Temple's inequality by Wick ordering in two dimensions

A particle in two dimensions has H = −∇² + V with V = x²y²/5 + 2y⁴ + x²y/2 + 4x² (ħ²/2m = 1). E₀ is its lowest energy. Enclose E₀ from the mean and variance of H in a Gaussian.

Bounds are rounded outwards (lower ones down, upper ones up), and energy variances are rounded up. Gaps and percentages come from the rounded numbers as printed.

The ground state is unchanged by every reversal of coordinates that keeps V; let E₁ be the next such level. With V₀ = 49x²/16 + 49y²/16,
  V − V₀ = 2(y² − 49/64)² + (1/5)(xy + 5x/4)² + 5x²/8 − 2401/2048
V₀'s first such excited state is the one that grows as y times its Gaussian, at 7/4 + 7/4 + 7/2 = 7, so E₁ ≥ 7 − 2401/2048 > 29/5 = ρ. If E₁ ≥ ρ, then (H − E₀)(H − ρ) ≥ 0, so a state of mean energy η < ρ and variance σ² gives Temple's bounds η − σ²/(ρ − η) ≤ E₀ ≤ η.

If a Gaussian φ² gives x the variance α, the Wick powers :x²: = x² − α, :x³: = x³ − 3αx and :x⁴: = x⁴ − 6αx² + 3α² are orthogonal, with ⟨(:xⁿ:)²⟩ = n!αⁿ. Mixed powers are their products. In them, the constant term of Hφ/φ is η and the rest gives σ².

Take φ = e^(−x² − y²), with variances (1/4, 1/4). Then
  Hφ/φ = x²y²/5 + 2y⁴ + x²y/2 − 4y² + 4
    = (1/5):x²y²: + 2:y⁴: + (1/2):x²y: + (1/20):x²: − (19/20):y²: + (1/8):y: + 271/80
  σ² = (1/5)²(1/64) + 2²(3/32) + (1/2)²(1/32) + (1/20)²(1/8) + (19/20)²(1/8) + (1/8)²(1/4) ≤ 0.501
with 75% of that from :y⁴:. So η = 271/80 and E₀ ≥ 271/80 − 0.501/(29/5 − 271/80) > 3.179.

So 3.179 ≤ E₀ ≤ 3.388, a gap of 6.2% of the zero-point energy. Numerically (uncertified) E₀ ≈ 3.3482. On the same scale the lower bound misses it by 5.1%, and the upper by 1.2%.